Density-matrix bounds for HSF as the S–F bond stretches, (10e, 7o)

The model geometry is Cs, with these bond lengths in Å: S–F 1.64; S–H 1.36. Angle: H–S–F 96°. From there S–F is set to r = 1.64, 2, 2.4, 2.8, 3.3 and 4.1 Å, the pieces moving rigidly. At each point H is the Coulomb Hamiltonian of 10 electrons in the 7 natural orbitals of a ¹A′ CASSCF/def2-SVP solution, with 8 inner orbitals (7 a′, 1 a″) kept full. This finite model is defined by its integrals in double precision, and its lower bounds say nothing about the continuum.

Orbitals at 1.64 Å (Cs labels; main atomic weights):
1 (a″): F 2pπ
2 (a″): S 3pπ
3 (a′): on S; S 3s 84%
4 (a′): σ(S–H); S 3p 58%, H 1s 38%
5 (a′): σ(S–F); F 2p 69%, S 3p 26%
6 (a′): σ*(S–F); S 3p 57%, F 2p 23%, non-valence 10%
7 (a′): σ*(S–H); H 1s 50%, S 3p 39%

E(r) is H's lowest singlet eigenvalue, in millihartree (mEh) from −497.291 hartree. The correlation energy will mean its depth below the restricted Hartree–Fock solution of H that is reached from Φ, the closed-shell determinant of these orbitals with most weight in that state. How do the lower bounds hold up along this path, and do MP2 or coupled cluster fall below them?

Energy bounds are rounded outwards (lower ones down, upper ones up), and MP2, CCSD and CCSD(T) energies towards E. The bounds' gaps, and the percentages that follow, come from the printed numbers, and are rounded up where marked ≤.

⟨H⟩ is linear in the one- and two-electron density matrices (the moments), so its minimum under conditions that every state obeys is a lower bound, here certified in interval arithmetic. The minimizing moments are called the optimum. With annihilators a, occupations n = a†a and their total N, ⟨B†B⟩ ≥ 0 for any linear combination B of monomials aa (D), a†a† (Q) or a†a (G). For aaa (T1) or a†aa (T2), the three-electron terms cancel in ⟨B†B + BB†⟩ ≥ 0. The moments are spin-invariant, and obey the sum rules ⟨X(N − 10)⟩ = ⟨XS_z⟩ = 0 for X = 1 or a†a.

Full CI gives the trial state Ψ (¹A′), which is numerically exact, so the gaps below are the lower bounds' own slack.
r | natural occupations | weight of Φ | correlation energy | E ≤
1.64 Å | 2.00 2.00 2.00 1.98 1.97 0.04 0.03 | 0.97 | 46.9 | −47.060
2 Å | 2.00 2.00 2.00 1.97 1.87 0.14 0.03 | 0.92 | 75.2 | −21.304
2.4 Å | 2.00 2.00 2.00 1.97 1.62 0.38 0.03 | 0.80 | 126 | 13.234
2.8 Å | 2.00 2.00 2.00 1.97 1.36 0.65 0.03 | 0.67 | 182 | 28.914
3.3 Å | 2.00 2.00 2.00 1.97 1.15 0.85 0.03 | 0.57 | 237 | 34.343
4.1 Å | 2.00 2.00 2.00 1.97 1.02 0.98 0.03 | 0.50 | 288 | 35.594

Lower bounds, with each gap as a share of the correlation energy:
r | DQ | DQG | DQG+T1 | DQG+T1+T2
1.64 Å | −69.1 (47%) | −48.391 (2.8%) | −47.837 (1.7%) | −47.065 (0.011%)
2 Å | −45.3 (32%) | −23.47 (2.9%) | −22.658 (1.8%) | −21.317 (0.017%)
2.4 Å | −43.7 (45%) | 10.80 (1.9%) | 11.625 (1.3%) | 13.218 (0.013%)
2.8 Å | −54.6 (46%) | 26.71 (1.2%) | 27.595 (0.72%) | 28.901 (0.0071%)
3.3 Å | −62.6 (41%) | 32.411 (0.82%) | 33.268 (0.45%) | 34.335 (0.0034%)
4.1 Å | −72.8 (38%) | 33.811 (0.62%) | 34.701 (0.31%) | 35.593 (≤ 0.00035%)
mean seconds | 0.09 | 0.2 | 0.4 | 2.6

Next is the DQG optimum, uncertified. An eigenvalue is the least value of a condition's mean square over B with coefficients of norm 1 (– if above −10⁻⁵). At 3.3 Å and 4.1 Å another singlet is so close that the optimum may resemble a mixture of states.
r | DQG gap | largest difference from Ψ's occupations | T1 eigenvalue | T2 eigenvalue | gap closed by T1
1.64 Å | 1.331 | 0.0014 | −0.00098 | −0.0023 | 42%
2 Å | 2.166 | 0.0035 | −0.0025 | −0.0050 | 37%
2.4 Å | 2.434 | 0.0036 | −0.0039 | −0.0077 | 34%
2.8 Å | 2.204 | 0.0080 | −0.0046 | −0.0086 | 40%
3.3 Å | 1.932 | 0.0094 | −0.0047 | −0.0087 | 44%
4.1 Å | 1.783 | 0.0048 | −0.0051 | −0.0091 | 50%

At 1.64 Å, Ψ has the leading weights |2222200⟩ 0.969, |2222020⟩ 0.016, |2220202⟩ 0.011 (digits are occupations of that point's natural orbitals, in order). The DQG optimum violates T2, for example on orbitals 4 [σ(S–H)], 6 [σ*(S–F)] and 7 [σ*(S–H)]. Take B₁ = a†₆↓a₇↑a₄↑ and B₂ = a†₆↓a₆↑a₄↑ (braces are anticommutators).
rounded mean of | Ψ | DQG
{B₁†, B₁} = n₄↑(1−n₆↓)n₇↑ + (1−n₄↑)n₆↓(1−n₇↑) = n₆↓ − n₄↑n₆↓ + n₄↑n₇↑ − n₆↓n₇↑ | 0.00127 | 0.00072
{B₂†, B₂} = n₄↑n₆↑(1−n₆↓) + (1−n₄↑)(1−n₆↑)n₆↓ | 0.00044 | 0.00041
{B₁†, B₂} = [n₄↑(1−n₆↓) − (1−n₄↑)n₆↓]a†₇↑a₆↑ = (n₄↑ − n₆↓)a†₇↑a₆↑ | 0.00043 | 0.00080
In the last column the cross term's size exceeds the Cauchy–Schwarz limit √(0.00072×0.00041) = 0.00054. For B = B₁ − B₂, ⟨B†B + BB†⟩ = 0.00072 + 0.00041 − 2×0.00080 = −0.00047, against 0.00085 in Ψ. Alone, this 2×2 block gives E ≥ −48.377, closing 1.1% of the gap.

That optimum also violates T1, for example on orbitals 4 [σ(S–H)], 5 [σ(S–F)], 6 [σ*(S–F)] and 7 [σ*(S–H)]. Take B₁ = a₆↑a₄↓a₄↑, B₂ = a₇↑a₅↓a₄↑ and B₃ = a₆↑a₅↓a₄↑.
rounded mean of | Ψ | DQG
{B₁†, B₁} = n₄↑n₄↓n₆↑ + (1−n₄↑)(1−n₄↓)(1−n₆↑) = 1 − n₄↑ − n₄↓ − n₆↑ + n₄↑n₄↓ + n₄↑n₆↑ + n₄↓n₆↑ | 0.02868 | 0.02664
{B₂†, B₂} = n₄↑n₅↓n₇↑ + (1−n₄↑)(1−n₅↓)(1−n₇↑) | 0.00138 | 0.00148
{B₃†, B₃} = n₄↑n₅↓n₆↑ + (1−n₄↑)(1−n₅↓)(1−n₆↑) | 0.00166 | 0.00135
{B₁†, B₂} = [n₄↑ + (1−n₄↑)]a†₄↓a†₆↑a₇↑a₅↓ = a†₄↓a†₆↑a₇↑a₅↓ | 0.00119 | 0.00403
{B₁†, B₃} = [n₄↑n₆↑ − (1−n₄↑)(1−n₆↑)]a†₄↓a₅↓ = −(1 − n₄↑ − n₆↑)a†₄↓a₅↓ | −0.00346 | −0.00326
{B₂†, B₃} = [n₄↑n₅↓ − (1−n₄↑)(1−n₅↓)]a†₇↑a₆↑ = −(1 − n₄↑ − n₅↓)a†₇↑a₆↑ | 0.00043 | 0.00053
For B = B₁ − 4B₂ + 4B₃, the last column gives ⟨B†B + BB†⟩ = 0.02664 + 16×0.00148 + 16×0.00135 − 8×0.00403 − 8×0.00326 − 32×0.00053 = −0.00336, against 0.02636 in Ψ. Alone, this 3×3 block gives E ≥ −48.388, closing 0.2% of the gap.

At 2.4 Å, where the DQG gap is largest in mEh, Ψ has the leading weights |2222200⟩ 0.799, |2222020⟩ 0.185, |2220202⟩ 0.010. The DQG optimum violates T2, for example on orbitals 4 [σ(S–H)], 6 [σ*(S–F)] and 7 [σ*(S–H)]. Take B₁ = a†₆↓a₇↑a₄↑ and B₂ = a†₄↓a₆↑a₄↑.
rounded mean of | Ψ | DQG
{B₁†, B₁} = n₄↑(1−n₆↓)n₇↑ + (1−n₄↑)n₆↓(1−n₇↑) = n₆↓ − n₄↑n₆↓ + n₄↑n₇↑ − n₆↓n₇↑ | 0.0007 | 0.0001
{B₂†, B₂} = n₄↑(1−n₄↓)n₆↑ + (1−n₄↑)n₄↓(1−n₆↑) | 0.0003 | 0.0000
{B₁†, B₂} = [n₄↑ + (1−n₄↑)]a†₄↓a†₇↑a₆↓a₆↑ = a†₄↓a†₇↑a₆↓a₆↑ | 0.0000 | −0.0019
In the last column B₂ has a mean square of about zero, which by Cauchy–Schwarz leaves no room for such a cross term. For B = B₁ + B₂, ⟨B†B + BB†⟩ = 0.0001 + 0.0000 − 2×0.0019 = −0.0037, against 0.0010 in Ψ. Alone, this 2×2 block gains next to nothing.

That optimum also violates T1, for example on orbitals 4 [σ(S–H)], 5 [σ(S–F)], 6 [σ*(S–F)] and 7 [σ*(S–H)]. Take B₁ = a₆↓a₆↑a₅↑, B₂ = a₇↓a₅↑a₄↑ and B₃ = a₇↑a₅↑a₄↓.
rounded mean of | Ψ | DQG
{B₁†, B₁} = n₅↑n₆↑n₆↓ + (1−n₅↑)(1−n₆↑)(1−n₆↓) = 1 − n₅↑ − n₆↑ − n₆↓ + n₅↑n₆↑ + n₅↑n₆↓ + n₆↑n₆↓ | 0.0014 | 0.0029
{B₂†, B₂} = n₄↑n₅↑n₇↓ + (1−n₄↑)(1−n₅↑)(1−n₇↓) | 0.0012 | 0.0013
{B₃†, B₃} = n₄↓n₅↑n₇↑ + (1−n₄↓)(1−n₅↑)(1−n₇↑) | 0.0011 | 0.0012
{B₁†, B₂} = −[n₅↑ + (1−n₅↑)]a†₆↑a†₆↓a₇↓a₄↑ = −a†₆↑a†₆↓a₇↓a₄↑ | 0.0000 | −0.0019
{B₁†, B₃} = −[n₅↑ + (1−n₅↑)]a†₆↑a†₆↓a₇↑a₄↓ = −a†₆↑a†₆↓a₇↑a₄↓ | 0.0000 | 0.0019
{B₂†, B₃} = [n₅↑ + (1−n₅↑)]a†₄↑a†₇↓a₇↑a₄↓ = a†₄↑a†₇↓a₇↑a₄↓ | 0.0000 | −0.0001
For B = B₁ + B₂ − B₃, the last column gives ⟨B†B + BB†⟩ = 0.0029 + 0.0013 + 0.0012 − 2×0.0019 − 2×0.0019 + 2×0.0001 = −0.0020, against 0.0037 in Ψ. Alone, this 3×3 block gains next to nothing.

At 4.1 Å, Ψ has the leading weights |2222200⟩ 0.501, |2222020⟩ 0.483, |2220202⟩ 0.0062. The DQG optimum violates T2, for example on orbitals 5 [σ(S–F)], 6 [σ*(S–F)] and 7 [σ*(S–H)]. Take B₁ = a†₇↓a₇↑a₆↑ and B₂ = a†₇↓a₇↑a₅↑.
rounded mean of | Ψ | DQG
{B₁†, B₁} = n₆↑n₇↑(1−n₇↓) + (1−n₆↑)(1−n₇↑)n₇↓ = n₇↓ + n₆↑n₇↑ − n₆↑n₇↓ − n₇↑n₇↓ | 0.0004 | −0.0001
{B₂†, B₂} = n₅↑n₇↑(1−n₇↓) + (1−n₅↑)(1−n₇↑)n₇↓ | 0.0005 | −0.0002
{B₁†, B₂} = [n₇↑(1−n₇↓) − (1−n₇↑)n₇↓]a†₆↑a₅↑ = (n₇↑ − n₇↓)a†₆↑a₅↑ | 0.0000 | −0.0012
The last column's −0.0002 for B₂ is already impossible, and the cross term makes it worse. For B = B₁ + B₂, ⟨B†B + BB†⟩ = −0.0001 − 0.0002 − 2×0.0012 = −0.0027, against 0.0009 in Ψ. Alone, this 2×2 block, the better of two tried, gives E ≥ 33.854, closing 2.4% of the gap.

MP2, CCSD (iterated from the CISD amplitudes) and CCSD(T) are floating-point values for the same H, on the restricted Hartree–Fock solution that Φ relaxes to. A value below a lower bound is marked with the first rung that shows it. Unmarked values lie above E.
r | HOMO–LUMO gap (hartree) | MP2 | CCSD | CCSD(T)
1.64 Å | 0.76 | −31.8 | −46.997 | −47.045
2 Å | 0.52 | 7.3 | −21.145 | −21.275
2.4 Å | 0.40 | 66.3 | 13.430 | 13.173 < DQG+T1+T2
2.8 Å | 0.30 | 101.5 | 29.037 | 28.63 < DQG+T1+T2
3.3 Å | 0.21 | 102.7 | 34.346 | 33.77 < DQG+T1+T2
4.1 Å | 0.14 | 37.55 | 35.479 < DQG+T1+T2 | 34.77 < DQG+T1+T2
CCSD(T) is below this H's exact energy at 2.4 Å, 2.8 Å, 3.3 Å and 4.1 Å, at 4.1 Å by at least 35.593 − 34.77 = 0.823 mEh (0.29% of the correlation energy). CCSD is below this H's exact energy at 4.1 Å, by at least 35.593 − 35.479 = 0.114 mEh (0.040% of the correlation energy).

One point's lower bound and another's upper bound enclose E(4.1 Å) − E(1.64 Å), which the trial energies put at 82.654.
conditions | at least | at most | width over that
DQG | 33.811 − (−47.060) = 80.871 | 35.594 − (−48.391) = 83.985 | 3.8%
DQG+T1 | 34.701 − (−47.060) = 81.761 | 35.594 − (−47.837) = 83.431 | 2.0%
DQG+T1+T2 | 35.593 − (−47.060) = 82.653 | 35.594 − (−47.065) = 82.659 | 0.0073%
DQG proves that 1.64 Å is the lowest of these points in this orbital space, whereas DQ cannot rule out 2.8 Å, 3.3 Å or 4.1 Å.